A one-dimensional cluster A₂B₂ with contact forces

The real line holds two bosons A of mass 5 and two bosons B of mass 3. H = Σpᵢ²/2mᵢ + Σgᵢⱼδ(xᵢ − xⱼ) over six pairs (ħ = 1), where g(AA) = −1, g(AB) = −2 and g(BB) = 1. Is A₂B₂ stable, and where is the bottom E of its spectrum?

Decimal bounds, including those on the margin of stability, are rounded outwards (lower ones down, upper ones up). Percentages come from the printed bounds.

A pair of reduced mass μ has the cusp exp(−κ|x|), with κ = −μg: κ(AA) = 1 × 5/2 = 5/2, κ(AB) = 2 × 15/8 = 15/4 and κ(BB) = −1 × 3/2 = −3/2. So A₂ is bound at −½ × 5/2 × 1 = −5/4 and AB is bound at −½ × 15/4 × 2 = −15/4.

Hall–Post: the internal kinetic energy is the sum of the pairs' relative ones with weights (mᵢ + mⱼ)/16, and each weight divides that pair's energy. Dropping the BB repulsion leaves E ≥ −(5/4)/(5/8) − 4 × (15/4)/(1/2) = −32.

Barta: E is at least the least Hψ/ψ of any positive ψ. The product ψ of the six cusps cancels every δ, and decays in each gap at the rate a = Σκ of the pairs spanning it. With vᵢ = −∂ᵢ ln ψ/mᵢ, the four orderings up to reflection have
ordering | a | v | Hψ/ψ = −Σ½mv² | probability
AABB | 10, 15, 6 | −2, −1, 3, 2 | −10 − 5/2 − 27/2 − 6 = −32 | 17/81
ABAB | 10, 17/2, 6 | −2, 1/2, 1/2, 2 | −10 − 3/8 − 5/8 − 6 = −17 | 10/27
ABBA | 10, 17/2, 10 | −2, 1/2, −1/2, 2 | −10 − 3/8 − 3/8 − 10 = −83/4 | 1/9
BAAB | 6, 17/2, 6 | −2, −1/2, 1/2, 2 | −6 − 5/8 − 5/8 − 6 = −53/4 | 25/81
The least value, in AABB, proves E ≥ −32. The probabilities go as 1/Πa, halved for ABBA and BAAB with no separate mirror image, and averaging gives E ≤ −524/27 ≤ −19.4074.

The v need not be a gradient. Squaring ∂ᵢ + mᵢvᵢ proves E ≥ −max Σ½mv² whenever the separation speeds of two neighbours, before and after their exchange, add up to at least −2g: 2 for AA, 4 for AB and −2 for BB. The optimum rounds to this, with v reversed and negated in mirror images.
ordering | v | Σ½mv²
AABB | −1.67, −0.67, 2.45, 1.45 | 20.252
ABAB | −2.09, −0.11, 0.77, 2.29 | 20.2868
ABBA | −1.98, 0.5, −0.5, 1.98 | 20.352
BAAB | −2.52, −0.5, 0.5, 2.52 | 20.3012
In ABAB, for instance, AB has 1.98 + 2.02 = 4 with BAAB, BA has 0.88 + 3.12 = 4 with AABB and AB has 1.52 + 2.48 = 4 with ABBA. Hence E ≥ −20.352.

For an upper bound, let the rate in a gap depend freely on the two groups that it separates: a = 9.9 for A–AB₂, 6.6 for B–A₂B, 13.7 for A₂–B₂ and 9.5 for AB–AB.
ordering | probability, rounded to sum to 1 | v | Σ½mv² | contacts Σga
AABB | 0.2497 | −1.98, −0.76, 71/30, 2.2 | 26.91 | −9.9 − 27.4 + 6.6 = −30.7
ABAB | 0.3601 | −1.98, 2/15, 0.58, 2.2 | 17.93 | −19.8 − 19 − 13.2 = −52
ABBA | 0.1201 | −1.98, 2/15, −2/15, 1.98 | 19.66 | −19.8 + 9.5 − 19.8 = −30.1
BAAB | 0.2701 | −2.2, −0.58, 0.58, 2.2 | 16.20 | −13.2 − 9.5 − 13.2 = −35.9
The unrounded entries give E ≤ −19.7916, and sums of 3, 8 and 24 such functions, with identical particles told apart and then symmetrized, give −19.8814, −19.9586 and −19.9843 (0.84 s).

Against E ≤ −19.9843, relative gaps are 60% for Hall–Post, 60% for Barta and 1.5% for the unrounded v, whose bound is −20.2870 (6 ms). Dropping the BB repulsion lowers that to −23.115. Uncertified, the optimum's multipliers (and the trial state) give probability 0.338 (0.363) to ABAB, 0.310 (0.273) to AABB and 0.233 (0.251) to BAAB, the trial state's three likeliest orderings, while ⟨δ⟩ is 4.94 (4.99) for AA, 4.75 (4.70) for AB and 2.34 (2.62) for BB.

The same bound on the fragments gives thresholds of at least −11.5139 for B + A₂B, −15/2 for AB + AB, at least −6.4133 for A + AB₂ and −5/4 for A₂ + B₂. So A₂B₂ is stable, by at least 8.4704, or about 42% of |E|.